# A lower bound for every wave function made of electron pairs in fixed orbitals: 4 electrons in 6 orbitals of NaBe⁻ at 2.80 Å

NaBe⁻, with its nuclei 2.80 Å apart along z. We keep 4 electrons in 6 localized RHF/cc-pVTZ orbitals, and freeze the other 12. Filled in the mean field: 1 = σ(Na–Be), 2 = σ′(Na–Be). Empty: 3 = px(Na), 4 = py(Na), 5 = σ*(Na–Be), 6 = py(Be). Only h_pp and the Coulomb and exchange integrals are kept, as no others matter below.

H = Σ h_pq E_pq + ½ Σ (pq|rs) (E_pq E_rs − δ_qr E_ps), where E_pq = a†_p↑ a_q↑ + a†_p↓ a_q↓. It is defined by these rounded integrals, in units of 10 millihartree, with h_pq = h_qp and (pq|rs) = (qp|rs) = (rs|pq). Any others are zero.
h11 = −83, h22 = −49, h33 = −38, h44 = −38, h55 = −39, h66 = −68
(11|11) = 32, (11|22) = 18, (11|33) = 14, (11|44) = 14, (11|55) = 20, (11|66) = 33, (22|22) = 16, (22|33) = 15, (22|44) = 15, (22|55) = 16, (22|66) = 17, (33|33) = 17, (33|44) = 15, (33|55) = 15, (33|66) = 13, (44|44) = 17, (44|55) = 15, (44|66) = 14, (55|55) = 17, (55|66) = 19, (66|66) = 37
(12|12) = 2, (15|15) = 2, (16|16) = 7, (23|23) = 3, (24|24) = 3, (25|25) = 2, (26|26) = 1, (34|34) = 1, (35|35) = 1, (45|45) = 1, (56|56) = 1

Proved bounds are rounded outwards, the gaps between them come from the printed numbers, and a number after “at most” is rounded up. Means, estimates and other approximate numbers below are rounded one at a time, so a list of them can miss its exact total in the last digit, and one that shows as zero may just be small.

Let E be the lowest energy of 4 electrons among states in which each of these orbitals is either empty or doubly occupied (seniority zero). They include perfect pairing, the antisymmetrized geminal power and pair coupled cluster in these orbitals, so a lower bound on E limits the expectation value of H in any of those wave functions.

## Pairs as hard-core bosons

Let b_p = a_p↓ a_p↑ and N_p = b_p†b_p, which is 0 or 1. The b of different orbitals commute, and b_p b_p† = 1 − N_p. On these states
H = Σ_p (2 h_pp + (pp|pp)) N_p + Σ_{p<q} (4 (pp|qq) − 2 K_pq) N_p N_q + Σ_{p<q} K_pq (b_p†b_q + b_q†b_p),
with K_pq = (pq|pq). Count departures from the mean-field state Φ by x_i = 1 − N_i for its filled orbitals and x_a = N_a for its empty ones. Then the first two sums are
D = −148 + 66 x1 + 14 x2 + 51 x3 + 51 x4 + 75 x5 + 85 x6 + 68 x1x2 − 56 x1x3 − 56 x1x4 − 76 x1x5 − 118 x1x6 − 54 x2x3 − 54 x2x4 − 60 x2x5 − 66 x2x6 + 58 x3x4 + 58 x3x5 + 52 x3x6 + 58 x4x5 + 56 x4x6 + 74 x5x6

## A trial state

Moving a pair from i to a raises D by some Δ. If that were the only excitation, it would have the amplitude −t, with t = K/(Δ/2 + √(Δ²/4 + K²)), and would lower the energy by K t. These are the main ones.

| i → a | K | Δ | t | K t |
| --- | --- | --- | --- | --- |
| 1 → 5 | 2 | 65 | 0.031 | 0.06 |
| 1 → 6 | 7 | 33 | 0.203 | 1.42 |
| 2 → 3 | 3 | 11 | 0.25499 | 0.76 |
| 2 → 4 | 3 | 11 | 0.25499 | 0.76 |
| 2 → 5 | 2 | 29 | 0.069 | 0.14 |
| 2 → 6 | 1 | 33 | 0.030 | 0.03 |

Tuning the amplitudes numerically for the lowest energy gives
ψ = exp(−0.03 b5†b1 − 0.2 b6†b1 − 0.22 b3†b2 − 0.22 b4†b2 − 0.05 b5†b2 − 0.02 b6†b2) Φ.
Summing exactly over its 12 configurations gives ⟨x⟩ ≈ (0.039, 0.091, 0.044, 0.044, 0.003, 0.039). D has the mean −145.629 and the hops −5.262, both rounded up, so E ≤ −150.89.

## A nearly linear bound on D

The squares will need a positive multiple of each x, so first get rid of most of D's products. They are large, but they are nearly those of the square of the total charge. With y_i = −x_i and y_a = x_a, the sum Σ y is zero, so we may subtract (Σ λ_p y_p)(Σ y). That takes λ_p + λ_q from the coefficient of each y_p y_q, and λ_p from that of x_p, as x² = x. If every y_p y_q had the same coefficient, taking each λ to be half of it would remove them all. In general we tune the λ numerically for the best final bound, together with the bounds on the products that remain. That tuning allows the square of any combination of the b, or of the b†, and not only the simpler squares in the next section. Tuning the λ, with general squares and nothing rounded, reaches a lower bound of about −151.02 (computed, not proved). With
λ = (43, 25, 13, 17, 35, 39),
D = −148 + 23 x1 − 11 x2 + 38 x3 + 34 x4 + 40 x5 + 46 x6 + 4 x1x4 + 2 x1x5 − 36 x1x6 − 16 x2x3 − 12 x2x4 − 2 x2x6 + 28 x3x4 + 10 x3x5 + 6 x4x5
Keep each positive product k_ia x_i x_a whose filled and empty orbitals are joined by a hop, and drop the other positive products. Bound each negative one by its own x, using x_p (1 − x_q) ≥ 0:
−36 x1x6 ≥ −14 x1 − 22 x6, −16 x2x3 ≥ −16 x3, −12 x2x4 ≥ −12 x4, −2 x2x6 ≥ −2 x6
That leaves
D ≥ −148 + 9 x1 − 11 x2 + 22 x3 + 22 x4 + 40 x5 + 22 x6 + 2 x1x5

## Squares that vanish to first order

To first order in its amplitudes, a state like ψ is annihilated by B_i = b_i† + Σ_a t_ia b_a† and by B_a = b_a + Σ_i t_ia b_i. Subtract Σ z_p B_p†B_p from H. Subtract the square of b_i†b_a + t_ia too, with the weight k_ia, which uses up a kept product and costs k_ia t_ia². That removes the hop between i and a exactly if t_ia = K_ia/(z_i + z_a + k_ia). The squares of the B also contain z_p x_p + r_p (1 − x_p), where r_p = Σ_q z_q t_pq², which we round up, and the r are what lowers the bound. A hop c between two filled or two empty orbitals becomes a square when |c| (x_p + x_q) is added, so that is taken from the x too. The z should be as large as all this allows. Subtracting μ Σ y trades the filled orbitals' coefficients against the empty ones'. The numerically tuned value μ = 12 leaves room for
z = (19.8, 1.1, 8.2, 8.2, 25.2, 10.1)
B1 = b1† + (2/47) b5† + (7/29.9) b6†
B2 = b2† + (3/9.3) b3† + (3/9.3) b4† + (2/26.3) b5† + (1/11.2) b6†
B3 = b3 + (3/9.3) b2
B4 = b4 + (3/9.3) b2
B5 = b5 + (2/47) b1 + (2/26.3) b2
B6 = b6 + (7/29.9) b1 + (1/11.2) b2

The squares' cross terms also change the hops between two filled or two empty orbitals, to c = K_pq − Σ_s z_s t_ps t_qs. The table below adds up their unrounded sizes for each orbital, and rounds up. The c are about
1.71 for 1–2, 0.89 for 3–4, 0.97 for 3–5, −0.03 for 3–6, 0.97 for 4–5, −0.03 for 4–6, 0.80 for 5–6

| orbital | coefficient of x, with μ | z | r | sizes of its leftover hops | what is left |
| --- | --- | --- | --- | --- | --- |
| 1 | 21 | 19.8 | 0.6 | 1.71 | 0.09 |
| 2 | 1 | 1.1 | 1.933 | 1.71 | 0.123 |
| 3 | 10 | 8.2 | 0.115 | 1.9 | 0.015 |
| 4 | 10 | 8.2 | 0.115 | 1.9 | 0.015 |
| 5 | 28 | 25.2 | 0.043 | 2.75 | 0.093 |
| 6 | 10 | 10.1 | 1.094 | 0.86 | 0.134 |

No leftover is negative. The terms k t² add up to at most 0.004. Hence E ≥ −148 − 0.6 − 1.933 − 0.115 − 0.115 − 0.043 − 1.094 − 0.004 = −151.904.

The lower bound is at most 1.02 below the upper bound. Evaluating each nonnegative part in ψ shows where that slack lies.

| part | slack |
| --- | --- |
| the squares for the filled orbitals | 0.08 |
| the squares for the empty orbitals | 0.23 |
| the squares for the leftover hops | 0.57 |
| the squares of the b_i†b_a + t | 0.00 |
| the products that were dropped or bounded | 0.10 |
| the leftover terms in x, and rounding | 0.03 |
| rounding of the total and of the rows above | 0.01 |

## Putting the other hops to work

A hop K between two filled or two empty orbitals was paid for by the plain square of b_p + b_q or its adjoint, which doesn't vanish on ψ. Use the square of B_p + B_q instead. It pays for part of the main hops as well, and should win back up to about K Σ_s (t_ps + t_qs)².

| hop | K | estimated gain |
| --- | --- | --- |
| 1–2 | 2 | 0.65 |
| 3–4 | 1 | 0.42 |
| 3–5 | 1 | 0.16 |
| 4–5 | 1 | 0.16 |
| 5–6 | 1 | 0.10 |

Do this for 1–2, 3–4, 3–5, 4–5 and 5–6. So subtract Σ Z_pq B_p†B_q, where the matrix Z has z on its diagonal and these K off it, and is positive definite. The amplitudes must now solve Σ_j Z_ij t_ja + Σ_b t_ib Z_ba + k_ia t_ia = K_ia, and r_p = Σ t_pq Z_qs t_sp. With μ = 10, take
z = (19.5, 0.3, 11.9, 11.9, 29.8, 12.6)
B1 = b1† − 0.015 b3† − 0.015 b4† + 0.0335 b5† + 0.2145 b6†
B2 = b2† + 0.2259 b3† + 0.2259 b4† + 0.0479 b5† + 0.0406 b6†
B3 = b3 − 0.015 b1 + 0.2259 b2
B4 = b4 − 0.015 b1 + 0.2259 b2
B5 = b5 + 0.0335 b1 + 0.0479 b2
B6 = b6 + 0.2145 b1 + 0.0406 b2

The squares' cross terms also change the hops between two filled or two empty orbitals, to c = K_pq − Z_pq − Σ t_ps Z_su t_uq. The table below adds up their unrounded sizes for each orbital, and rounds up. The c are about
−0.10 for 1–2, −0.01 for 3–4, −0.01 for 3–5, −0.04 for 3–6, −0.01 for 4–5, −0.04 for 4–6, −0.16 for 5–6

| orbital | coefficient of x, with μ | z | r | sizes of its leftover hops | what is left |
| --- | --- | --- | --- | --- | --- |
| 1 | 19 | 19.5 | 0.632 | 0.1 | 0.032 |
| 2 | −1 | 0.3 | 1.453 | 0.1 | 0.053 |
| 3 | 12 | 11.9 | 0.007 | 0.05 | 0.057 |
| 4 | 12 | 11.9 | 0.007 | 0.05 | 0.057 |
| 5 | 30 | 29.8 | 0.029 | 0.18 | 0.049 |
| 6 | 12 | 12.6 | 0.933 | 0.24 | 0.093 |

No leftover is negative. Rounding the amplitudes leaves hops between filled and empty orbitals whose sizes add up to at most 0.005. The terms k t² add up to at most 0.003. Hence E ≥ −148 − 0.632 − 1.453 − 0.007 − 0.007 − 0.029 − 0.933 − 0.005 − 0.003 = −151.069.

The lower bound is at most 0.18 below the upper bound. Evaluating each nonnegative part in ψ shows where that slack lies.

| part | slack |
| --- | --- |
| the squares for the filled orbitals | 0.02 |
| the squares for the empty orbitals | 0.02 |
| the squares for the leftover hops | 0.02 |
| the squares of the b_i†b_a + t | 0.00 |
| the products that were dropped or bounded | 0.10 |
| the leftover terms in x, and rounding | 0.02 |

## Testing a natural-orbital functional

Piris's functional PNOF7 prescribes the means of x_p x_q and b_p†b_q directly, without a wave function. Pair the orbitals as 1–6 and 2–3, and let φ_p = √(⟨x_p⟩(1 − ⟨x_p⟩)). The two orbitals of a pair are excited together, with ⟨b_i†b_a⟩ = −φ_i. Orbitals of different pairs are excited independently, and yet have ⟨b_p†b_q⟩ = −φ_p φ_q. With ⟨x⟩ = 0.049 and 0.084 for the pairs, which is near its minimum, and 0 for any other orbital, its energy is about −150.51. That is above the proved bound, so this test doesn't rule these means out.

## Result

So, rounding outwards, −151.07 ≤ E ≤ −150.89 is proved for this Hamiltonian. The window is 0.18 wide (about 1.8 millihartree), against the 2.89 by which the upper bound lies below the mean-field determinant. Diagonalizing in floating point gives E ≈ −150.90, which isn't part of the proof.

# The same method for four empty orbitals and two lone pairs of NaBe⁻ at 4.70 Å

NaBe⁻, with its nuclei 4.70 Å apart along z. We keep 4 electrons in 6 localized RHF/cc-pVTZ orbitals, and freeze the other 12. Filled in the mean field: 1 = s(Be), 2 = s(Na). Empty: 3 = px(Na), 4 = py(Na), 5 = pz(Na), 6 = py(Be). Only h_pp and the Coulomb and exchange integrals are kept, as no others matter below.

H = Σ h_pq E_pq + ½ Σ (pq|rs) (E_pq E_rs − δ_qr E_ps), where E_pq = a†_p↑ a_q↑ + a†_p↓ a_q↓. It is defined by these rounded integrals, in units of 10 millihartree, with h_pq = h_qp and (pq|rs) = (qp|rs) = (rs|pq). Any others are zero.
h11 = −76, h22 = −40, h33 = −31, h44 = −31, h55 = −33, h66 = −62
(11|11) = 34, (11|22) = 11, (11|33) = 10, (11|44) = 10, (11|55) = 12, (11|66) = 34, (22|22) = 17, (22|33) = 16, (22|44) = 16, (22|55) = 17, (22|66) = 11, (33|33) = 17, (33|44) = 15, (33|55) = 15, (33|66) = 10, (44|44) = 17, (44|55) = 15, (44|66) = 10, (55|55) = 17, (55|66) = 12, (66|66) = 36
(16|16) = 7, (23|23) = 4, (24|24) = 4, (25|25) = 4, (34|34) = 1, (35|35) = 1, (45|45) = 1

Let E be the lowest energy of 4 electrons among states in which each of these orbitals is either empty or doubly occupied (seniority zero).

## Pairs as hard-core bosons

On these states
H = Σ_p (2 h_pp + (pp|pp)) N_p + Σ_{p<q} (4 (pp|qq) − 2 K_pq) N_p N_q + Σ_{p<q} K_pq (b_p†b_q + b_q†b_p),
with K_pq = (pq|pq). Count departures from the mean-field state Φ by x_i = 1 − N_i for its filled orbitals and x_a = N_a for its empty ones. Then the first two sums are
D = −137 + 74 x1 + 19 x2 + 51 x3 + 51 x4 + 59 x5 + 78 x6 + 44 x1x2 − 40 x1x3 − 40 x1x4 − 48 x1x5 − 122 x1x6 − 56 x2x3 − 56 x2x4 − 60 x2x5 − 44 x2x6 + 58 x3x4 + 58 x3x5 + 40 x3x6 + 58 x4x5 + 40 x4x6 + 48 x5x6

## A trial state

| i → a | K | Δ | t | K t |
| --- | --- | --- | --- | --- |
| 1 → 6 | 7 | 30 | 0.222 | 1.55 |
| 2 → 3 | 4 | 14 | 0.266 | 1.06 |
| 2 → 4 | 4 | 14 | 0.266 | 1.06 |
| 2 → 5 | 4 | 18 | 0.212 | 0.85 |

Tuning the amplitudes numerically for the lowest energy gives
ψ = exp(−0.22 b6†b1 − 0.22 b3†b2 − 0.22 b4†b2 − 0.17 b5†b2) Φ.
Summing exactly over its 8 configurations gives ⟨x⟩ ≈ (0.046, 0.112, 0.043, 0.043, 0.026, 0.046). D has the mean −133.949 and the hops −7.054, both rounded up, so E ≤ −141.00.

## A nearly linear bound on D

With y_i = −x_i and y_a = x_a, the sum Σ y is zero, so we may subtract (Σ λ_p y_p)(Σ y). Tuning the λ, with general squares and nothing rounded, reaches a lower bound of about −141.00 (computed, not proved). With
λ = (16, 28, 24, 24, 32, 16),
D = −137 + 58 x1 − 9 x2 + 27 x3 + 27 x4 + 27 x5 + 62 x6 − 90 x1x6 − 4 x2x3 − 4 x2x4 + 10 x3x4 + 2 x3x5 + 2 x4x5
Drop the positive products. Bound each negative one by its own x, using x_p (1 − x_q) ≥ 0:
−90 x1x6 ≥ −51 x1 − 39 x6, −4 x2x3 ≥ −4 x3, −4 x2x4 ≥ −4 x4
That leaves
D ≥ −137 + 7 x1 − 9 x2 + 23 x3 + 23 x4 + 27 x5 + 23 x6

## Squares that vanish to first order

Subtract Σ z_p B_p†B_p from H. That removes the hop between i and a exactly if t_ia = K_ia/(z_i + z_a). The numerically tuned value μ = 15 leaves room for
z = (22.4, 7.5, 7.4, 7.4, 11.1, 9)
B1 = b1† + (7/31.4) b6†
B2 = b2† + (4/14.9) b3† + (4/14.9) b4† + (4/18.6) b5†
B3 = b3 + (4/14.9) b2
B4 = b4 + (4/14.9) b2
B5 = b5 + (4/18.6) b2
B6 = b6 + (7/31.4) b1

The squares' cross terms also change the hops between two filled or two empty orbitals, to c = K_pq − Σ_s z_s t_ps t_qs. The table below adds up their unrounded sizes for each orbital, and rounds up. The c are about
0.00 for 1–2, 0.46 for 3–4, 0.57 for 3–5, 0.00 for 3–6, 0.57 for 4–5, 0.00 for 4–6, 0.00 for 5–6

| orbital | coefficient of x, with μ | z | r | sizes of its leftover hops | what is left |
| --- | --- | --- | --- | --- | --- |
| 1 | 22 | 22.4 | 0.448 | 0 | 0.048 |
| 2 | 6 | 7.5 | 1.58 | 0 | 0.08 |
| 3 | 8 | 7.4 | 0.541 | 1.03 | 0.111 |
| 4 | 8 | 7.4 | 0.541 | 1.03 | 0.111 |
| 5 | 12 | 11.1 | 0.347 | 1.14 | 0.107 |
| 6 | 8 | 9 | 1.114 | 0 | 0.114 |

No leftover is negative. Hence E ≥ −137 − 0.448 − 1.58 − 0.541 − 0.541 − 0.347 − 1.114 = −141.571.

The lower bound is at most 0.58 below the upper bound.

| part | slack |
| --- | --- |
| the squares for the filled orbitals | 0.25 |
| the squares for the empty orbitals | 0.05 |
| the squares for the leftover hops | 0.23 |
| the products that were dropped or bounded | 0.00 |
| the leftover terms in x, and rounding | 0.03 |
| rounding of the total and of the rows above | 0.02 |

## Putting the other hops to work

A hop K between two filled or two empty orbitals was paid for by the plain square of b_p + b_q or its adjoint, which doesn't vanish on ψ. Use the square of B_p + B_q instead.

| hop | K | estimated gain |
| --- | --- | --- |
| 3–4 | 1 | 0.29 |
| 3–5 | 1 | 0.23 |
| 4–5 | 1 | 0.23 |

Do this for 3–4, 3–5 and 4–5. So subtract Σ Z_pq B_p†B_q, where the matrix Z has z on its diagonal and these K off it, and is positive definite. The amplitudes must now solve Σ_j Z_ij t_ja + Σ_b t_ib Z_ba = K_ia, and r_p = Σ t_pq Z_qs t_sp. With μ = 7, take
z = (14.7, 0.3, 15.9, 15.9, 19.9, 16.6)
B1 = b1† + 0.2236 b6†
B2 = b2† + 0.2223 b3† + 0.2223 b4† + 0.176 b5†
B3 = b3 + 0.2223 b2
B4 = b4 + 0.2223 b2
B5 = b5 + 0.176 b2
B6 = b6 + 0.2236 b1

The squares' cross terms also change the hops between two filled or two empty orbitals, to c = K_pq − Z_pq − Σ t_ps Z_su t_uq. The table below adds up their unrounded sizes for each orbital, and rounds up. The c are about
0.00 for 1–2, −0.01 for 3–4, −0.01 for 3–5, 0.00 for 3–6, −0.01 for 4–5, 0.00 for 4–6, 0.00 for 5–6

| orbital | coefficient of x, with μ | z | r | sizes of its leftover hops | what is left |
| --- | --- | --- | --- | --- | --- |
| 1 | 14 | 14.7 | 0.83 | 0 | 0.13 |
| 2 | −2 | 0.3 | 2.444 | 0 | 0.144 |
| 3 | 16 | 15.9 | 0.015 | 0.03 | 0.085 |
| 4 | 16 | 15.9 | 0.015 | 0.03 | 0.085 |
| 5 | 20 | 19.9 | 0.01 | 0.03 | 0.08 |
| 6 | 16 | 16.6 | 0.735 | 0 | 0.135 |

No leftover is negative. Rounding the amplitudes leaves hops between filled and empty orbitals whose sizes add up to at most 0.003. Hence E ≥ −137 − 0.83 − 2.444 − 0.015 − 0.015 − 0.01 − 0.735 − 0.003 = −141.052.

The lower bound is at most 0.06 below the upper bound.

| part | slack |
| --- | --- |
| the squares for the filled orbitals | 0.01 |
| the squares for the empty orbitals | 0.00 |
| the squares for the leftover hops | 0.00 |
| the products that were dropped or bounded | 0.00 |
| the leftover terms in x, and rounding | 0.04 |
| rounding of the total and of the rows above | 0.01 |

## Testing a natural-orbital functional

Piris's functional PNOF7 prescribes the means of x_p x_q and b_p†b_q directly, without a wave function. Pair the orbitals as 1–6 and 2–3, and let φ_p = √(⟨x_p⟩(1 − ⟨x_p⟩)). With ⟨x⟩ = 0.047 and 0.066 for the pairs, which is near its minimum, and 0 for any other orbital, its energy is about −139.62. That is above the proved bound, so this test doesn't rule these means out.

## Result

So, rounding outwards, −141.06 ≤ E ≤ −141.00 is proved for this Hamiltonian. The window is 0.06 wide (about 0.60 millihartree), against the 4 by which the upper bound lies below the mean-field determinant. Diagonalizing in floating point gives E ≈ −141.00, which isn't part of the proof.

# The same method for one C–C σ bond and two C–H σ bonds of housane

Housane (C₅H₈, SMILES C1CC2CC12, with its heavy atoms numbered from the left). Bond lengths in Å: C3–C4 1.50; C4–H11, C4–H12 1.08. We keep 6 electrons in 6 delocalized RHF/6-31G orbitals, named by their main parts, and freeze the other 32. Filled in the mean field: 1 = σ(C3–C4) + σ(C4–H11) + σ(C4–H12), 2 = σ(C3–C4) − σ(C4–H11) − σ(C4–H12), 3 = σ(C4–H11) − σ(C4–H12). Empty: 4 = σ*(C3–C4) − σ*(C4–H12), 5 = σ*(C3–C4) + σ*(C4–H11) + σ*(C4–H12), 6 = σ*(C4–H11) − σ*(C4–H12). Only h_pp and the Coulomb and exchange integrals are kept, as no others matter below.

H = Σ h_pq E_pq + ½ Σ (pq|rs) (E_pq E_rs − δ_qr E_ps), where E_pq = a†_p↑ a_q↑ + a†_p↓ a_q↓. It is defined by these rounded integrals, in units of 10 millihartree, with h_pq = h_qp and (pq|rs) = (qp|rs) = (rs|pq). Any others are zero.
h11 = −315, h22 = −278, h33 = −280, h44 = −204, h55 = −206, h66 = −206
(11|11) = 55, (11|22) = 48, (11|33) = 50, (11|44) = 49, (11|55) = 50, (11|66) = 50, (22|22) = 51, (22|33) = 43, (22|44) = 49, (22|55) = 46, (22|66) = 45, (33|33) = 53, (33|44) = 42, (33|55) = 50, (33|66) = 53, (44|44) = 53, (44|55) = 43, (44|66) = 45, (55|55) = 55, (55|66) = 50, (66|66) = 56
(12|12) = 11, (13|13) = 12, (14|14) = 8, (15|15) = 6, (16|16) = 5, (23|23) = 4, (24|24) = 8, (25|25) = 8, (26|26) = 3, (34|34) = 3, (35|35) = 6, (36|36) = 12, (45|45) = 6, (46|46) = 6, (56|56) = 7

Let E be the lowest energy of 6 electrons among states in which each of these orbitals is either empty or doubly occupied (seniority zero).

## Pairs as hard-core bosons

On these states
H = Σ_p (2 h_pp + (pp|pp)) N_p + Σ_{p<q} (4 (pp|qq) − 2 K_pq) N_p N_q + Σ_{p<q} K_pq (b_p†b_q + b_q†b_p),
with K_pq = (pq|pq). Count departures from the mean-field state Φ by x_i = 1 − N_i for its filled orbitals and x_a = N_a for its empty ones. Then the first two sums are
D = −1077 + 229 x1 + 171 x2 + 167 x3 + 167 x4 + 187 x5 + 196 x6 + 170 x1x2 + 176 x1x3 − 180 x1x4 − 188 x1x5 − 190 x1x6 + 164 x2x3 − 180 x2x4 − 168 x2x5 − 174 x2x6 − 162 x3x4 − 188 x3x5 − 188 x3x6 + 160 x4x5 + 168 x4x6 + 186 x5x6

## A trial state

| i → a | K | Δ | t | K t |
| --- | --- | --- | --- | --- |
| 1 → 4 | 8 | 216 | 0.037 | 0.30 |
| 1 → 5 | 6 | 228 | 0.026 | 0.16 |
| 1 → 6 | 5 | 235 | 0.021 | 0.11 |
| 2 → 4 | 8 | 158 | 0.0505 | 0.40 |
| 2 → 5 | 8 | 190 | 0.042 | 0.34 |
| 2 → 6 | 3 | 193 | 0.016 | 0.05 |
| 3 → 4 | 3 | 172 | 0.017 | 0.05 |
| 3 → 5 | 6 | 166 | 0.036 | 0.22 |
| 3 → 6 | 12 | 175 | 0.068 | 0.82 |

Tuning the amplitudes numerically for the lowest energy gives
ψ = exp(−0.03 b4†b1 − 0.02 b5†b1 − 0.02 b6†b1 − 0.05 b4†b2 − 0.04 b5†b2 − 0.01 b6†b2 − 0.01 b4†b3 − 0.03 b5†b3 − 0.07 b6†b3) Φ.
Summing exactly over its 20 configurations gives ⟨x⟩ ≈ (0.002, 0.004, 0.006, 0.003, 0.003, 0.005). D has the mean −1074.887 and the hops −4.277, both rounded up, so E ≤ −1079.16.

## A nearly linear bound on D

With y_i = −x_i and y_a = x_a, the sum Σ y is zero, so we may subtract (Σ λ_p y_p)(Σ y). Tuning the λ, with general squares and nothing rounded, reaches a lower bound of about −1079.31 (computed, not proved). With
λ = (94, 78, 90, 72, 90, 96),
D = −1077 + 135 x1 + 93 x2 + 77 x3 + 95 x4 + 97 x5 + 100 x6 − 2 x1x2 − 8 x1x3 − 14 x1x4 − 4 x1x5 − 4 x2x3 − 30 x2x4 − 8 x3x5 − 2 x3x6 − 2 x4x5
Drop the positive products. Bound each negative one by its own x, using x_p (1 − x_q) ≥ 0:
−2 x1x2 ≥ −2 x1, −8 x1x3 ≥ −8 x1, −14 x1x4 ≥ −14 x1, −4 x1x5 ≥ −4 x1, −4 x2x3 ≥ −4 x2, −30 x2x4 ≥ −12 x2 − 18 x4, −8 x3x5 ≥ −8 x5, −2 x3x6 ≥ −2 x6, −2 x4x5 ≥ −2 x5
That leaves
D ≥ −1077 + 107 x1 + 77 x2 + 77 x3 + 77 x4 + 87 x5 + 98 x6

## Squares that vanish to first order

Subtract Σ z_p B_p†B_p from H. That removes the hop between i and a exactly if t_ia = K_ia/(z_i + z_a). The numerically tuned value μ = 2 leaves room for
z = (87.1, 65.3, 64.5, 64.3, 73.2, 84.2)
B1 = b1† + (8/151.4) b4† + (6/160.3) b5† + (5/171.3) b6†
B2 = b2† + (8/129.6) b4† + (8/138.5) b5† + (3/149.5) b6†
B3 = b3† + (3/128.8) b4† + (6/137.7) b5† + (12/148.7) b6†
B4 = b4 + (8/151.4) b1 + (8/129.6) b2 + (3/128.8) b3
B5 = b5 + (6/160.3) b1 + (8/138.5) b2 + (6/137.7) b3
B6 = b6 + (5/171.3) b1 + (3/149.5) b2 + (12/148.7) b3

The squares' cross terms also change the hops between two filled or two empty orbitals, to c = K_pq − Σ_s z_s t_ps t_qs. The table below adds up their unrounded sizes for each orbital, and rounds up. The c are about
10.58 for 1–2, 11.60 for 1–3, 3.59 for 2–3, 5.53 for 4–5, 5.66 for 4–6, 6.60 for 5–6

| orbital | coefficient of x, with μ | z | r | sizes of its leftover hops | what is left |
| --- | --- | --- | --- | --- | --- |
| 1 | 109 | 87.1 | 0.354 | 22.19 | 0.064 |
| 2 | 79 | 65.3 | 0.524 | 14.17 | 0.054 |
| 3 | 79 | 64.5 | 0.723 | 15.2 | 0.023 |
| 4 | 75 | 64.3 | 0.528 | 11.2 | 0.028 |
| 5 | 85 | 73.2 | 0.463 | 12.14 | 0.123 |
| 6 | 96 | 84.2 | 0.521 | 12.27 | 0.051 |

No leftover is negative. Hence E ≥ −1077 − 0.354 − 0.524 − 0.723 − 0.528 − 0.463 − 0.521 = −1080.113.

The lower bound is at most 0.96 below the upper bound.

| part | slack |
| --- | --- |
| the squares for the filled orbitals | 0.15 |
| the squares for the empty orbitals | 0.14 |
| the squares for the leftover hops | 0.54 |
| the products that were dropped or bounded | 0.11 |
| the leftover terms in x, and rounding | 0.01 |
| rounding of the total and of the rows above | 0.01 |

## Putting the other hops to work

A hop K between two filled or two empty orbitals was paid for by the plain square of b_p + b_q or its adjoint, which doesn't vanish on ψ. Use the square of B_p + B_q instead.

| hop | K | estimated gain |
| --- | --- | --- |
| 1–2 | 11 | 0.27 |
| 1–3 | 12 | 0.29 |
| 2–3 | 4 | 0.11 |
| 4–5 | 6 | 0.16 |
| 4–6 | 6 | 0.15 |
| 5–6 | 7 | 0.18 |

Do this for 1–2, 1–3, 2–3, 4–5, 4–6 and 5–6. So subtract Σ Z_pq B_p†B_q, where the matrix Z has z on its diagonal and these K off it, and is positive definite. The amplitudes must now solve Σ_j Z_ij t_ja + Σ_b t_ib Z_ba = K_ia, and r_p = Σ t_pq Z_qs t_sp. With μ = 0, take
z = (106.6, 76.7, 76.9, 76.7, 86.6, 97.8)
B1 = b1† + 0.0387 b4† + 0.0248 b5† + 0.018 b6†
B2 = b2† + 0.0469 b4† + 0.0444 b5† + 0.0112 b6†
B3 = b3† + 0.0115 b4† + 0.0306 b5† + 0.0656 b6†
B4 = b4 + 0.0387 b1 + 0.0469 b2 + 0.0115 b3
B5 = b5 + 0.0248 b1 + 0.0444 b2 + 0.0306 b3
B6 = b6 + 0.018 b1 + 0.0112 b2 + 0.0656 b3

The squares' cross terms also change the hops between two filled or two empty orbitals, to c = K_pq − Z_pq − Σ t_ps Z_su t_uq. The table below adds up their unrounded sizes for each orbital, and rounds up. The c are about
−0.29 for 1–2, −0.26 for 1–3, −0.28 for 2–3, −0.35 for 4–5, −0.23 for 4–6, −0.29 for 5–6

| orbital | coefficient of x, with μ | z | r | sizes of its leftover hops | what is left |
| --- | --- | --- | --- | --- | --- |
| 1 | 107 | 106.6 | 0.226 | 0.55 | 0.076 |
| 2 | 77 | 76.7 | 0.39 | 0.58 | 0.11 |
| 3 | 77 | 76.9 | 0.554 | 0.55 | 0.104 |
| 4 | 77 | 76.7 | 0.394 | 0.58 | 0.114 |
| 5 | 87 | 86.6 | 0.343 | 0.64 | 0.103 |
| 6 | 98 | 97.8 | 0.414 | 0.53 | 0.084 |

No leftover is negative. Rounding the amplitudes leaves hops between filled and empty orbitals whose sizes add up to at most 0.043. Hence E ≥ −1077 − 0.226 − 0.39 − 0.554 − 0.394 − 0.343 − 0.414 − 0.043 = −1079.364.

The lower bound is at most 0.21 below the upper bound.

| part | slack |
| --- | --- |
| the squares for the filled orbitals | 0.02 |
| the squares for the empty orbitals | 0.02 |
| the squares for the leftover hops | 0.00 |
| the products that were dropped or bounded | 0.11 |
| the leftover terms in x, and rounding | 0.05 |
| rounding of the total and of the rows above | 0.01 |

## Testing a natural-orbital functional

Piris's functional PNOF7 prescribes the means of x_p x_q and b_p†b_q directly, without a wave function. Pair the orbitals as 2–4 and 3–6, and let φ_p = √(⟨x_p⟩(1 − ⟨x_p⟩)). With ⟨x⟩ = 0.003 and 0.005 for the pairs, which is near its minimum, and 0 for any other orbital, its energy is about −1078.34. That is above the proved bound, so this test doesn't rule these means out. We paired only orbitals whose t in the first table is over 0.05, and more pairs could lower that energy.

## Result

So, rounding outwards, −1079.37 ≤ E ≤ −1079.16 is proved for this Hamiltonian. The window is 0.21 wide (about 2.1 millihartree), against the 2.16 by which the upper bound lies below the mean-field determinant. Diagonalizing in floating point gives E ≈ −1079.18, which isn't part of the proof.